Local energies of the spin-(1, ½, 1) Heisenberg trimerized chain with single-ion anisotropy

Each cell n ∈ ℤ has spins aₙ, bₙ and cₙ of lengths 1, ½ and 1 (ħ = 1), and

H = Σₙ [aₙ·bₙ + bₙ·cₙ + 2 cₙ·aₙ₊₁ − 0.5 [(aᶻₙ)² + (cᶻₙ)²]].

Bound the ground-state energy per cell, e, by Barta's inequality with Jastrow functions.

Bounds are rounded outwards (lower ones down, upper ones and ⟨H⟩ up). Gaps come from the printed bounds.

Turning a₁, c₁, b₂, a₃, c₃, b₄, … by π about z leaves no positive off-diagonal element. The ground state is then nonnegative, so for any ψ > 0, e is an average of the local energy Hψ/ψ per cell over configurations, and at least its minimum. For spins of length s and z component m, put ψ = φ Π √binomial(2s, s + m). A step from m to m ± 1 then contributes s ∓ m in place of a square root. A pattern lists the sites in the order a₁, b₁, c₁, a₂, … and repeats. In patterns, +, 0 and − are m = 1, 0 and −1.

For φ = 1 the local energy is 2 on +↑+, −2.5 on +↑0, −8 on +↑−, −2 on +↓+, −4.5 on +↓0 and −10 on +↓+−↑−, and a search of all patterns finds nothing lower than −10.

For φ = Πₙ u^((aᶻₙ)² + (cᶻₙ)²), lowering aᶻₙ and raising bᶻₙ multiplies φ by u^(−2aᶻₙ + 1); lowering bᶻₙ and raising cᶻₙ, by u^(2cᶻₙ + 1); lowering cᶻₙ and raising aᶻₙ₊₁, by u^(−2cᶻₙ + 2aᶻₙ₊₁ + 2) (with the values before the move).

pattern | local energy | at u = 8/5
+↑+ | 2 | 2.0000
+↑0 | −2 − 0.5u | −2.8000
+↑− | −3 − 4u⁻² − u⁻¹ | −5.1875
+↓+ | −2u⁻¹ | −1.2500
0↑0 | −u − 2u² | −6.7200
+↓+−↑− | −4 − 4u⁻² − 2u⁻¹ | −6.8125

Each piece of the local energy depends on at most two consecutive spins, so a configuration is a path through overlapping words, and the lowest is a cycle. The table shows a few, including the lowest from a search of them all, the pattern +↓+−↑−, so e ≥ −6.8125.

For φ = Πₙ u^((aᶻₙ)² + (cᶻₙ)²) v^(2 (aᶻₙbᶻₙ + bᶻₙcᶻₙ)) w^(cᶻₙaᶻₙ₊₁), lowering aᶻₙ and raising bᶻₙ multiplies φ by u^(−2aᶻₙ + 1) v^(2aᶻₙ + 2cᶻₙ − 1) w^(−cᶻₙ₋₁); lowering bᶻₙ and raising cᶻₙ, by u^(2cᶻₙ + 1) v^(−2aᶻₙ − 2cᶻₙ − 1) w^(aᶻₙ₊₁); lowering cᶻₙ and raising aᶻₙ₊₁, by u^(−2cᶻₙ + 2aᶻₙ₊₁ + 2) v^(−2bᶻₙ + 2bᶻₙ₊₁) w^(cᶻₙ − aᶻₙ₊₁ − 1).

pattern | local energy | at u = 13/14, v = 13/16, w = 5/12
+↑+ | 2 | 2.0000
+↑0 | −2 − 0.5uv⁻³w | −2.3607
+↑− | −3 − 4u⁻²w − u⁻¹v⁻¹w | −5.4852
+↓+ | −2u⁻¹v³w⁻¹ | −2.7727
+↓+−↑− | −4 − 4u⁻²v²w − 2u⁻¹v³w | −5.75741
0↑00↓0 | −uv⁻¹ − u²v⁻²w⁻¹ − u²v²w⁻¹ | −5.6437

With words of four spins, the search finds no cycle below the pattern +↓+−↑−, so e ≥ −5.7575.

A matrix-product state of bond dimension 32 gives e ≤ −5.416. Each row below optimizes one factor for every product of z components of its type and of even degree. Distances count places in the order above. The factors printed above were simplified, so a row of the same type can do better. A gap is the distance to −5.416 as a fraction of that bound's depth below the infinite-temperature energy of −2/3.

products | factors | e ≥ | gap | some lowest patterns | ⟨H⟩ in ψ | time
one site | 2 | −6.788 | 29% | 0↑0, +↓+−↑− | −3.225 | 0.01 s
pairs, distance ≤ 1 | 5 | −5.714 | 6.3% | +↓+−↑−, 0↑00↓0, +↑0−↑+−↓0+↓− | −4.954 | 0.03 s
pairs, distance ≤ 2 | 8 | −5.681 | 5.6% | +↓+−↑−, 0↑00↓0, 0↓+−↑0 | −4.794 | 0.03 s
pairs, distance ≤ 3 | 11 | −5.600 | 3.9% | +↑−+↓−, +↓+−↑−, 0↑00↓0 | −5.071 | 0.09 s
pairs, distance ≤ 4 | 14 | −5.591 | 3.7% | +↑0−↑−, +↑−+↓−, +↓+0↓− | not computed | 0.5 s
degree ≤ 4, distance ≤ 1 | 6 | −5.690 | 5.8% | +↓+−↑−, 0↑00↓0, +↑0−↑+−↓0+↓− | −4.925 | 0.02 s
degree ≤ 4, distance ≤ 2 | 16 | −5.666 | 5.3% | +↑0−↓0, +↓+−↑−, 0↑+0↓− | −5.199 | 0.1 s

So local energies and that state give −5.591 ≤ e ≤ −5.416. The lower bound comes from the optimized factors of the row “pairs, distance ≤ 4”, by a separate certificate that is not printed. For comparison, locally translation-invariant density matrices on seven spins give e ≥ −5.468 (0.9 s), a gap of 0.052, which is 3.4 times narrower than the 0.175 of local energies. Altogether, with those density matrices, −5.468 ≤ e ≤ −5.416.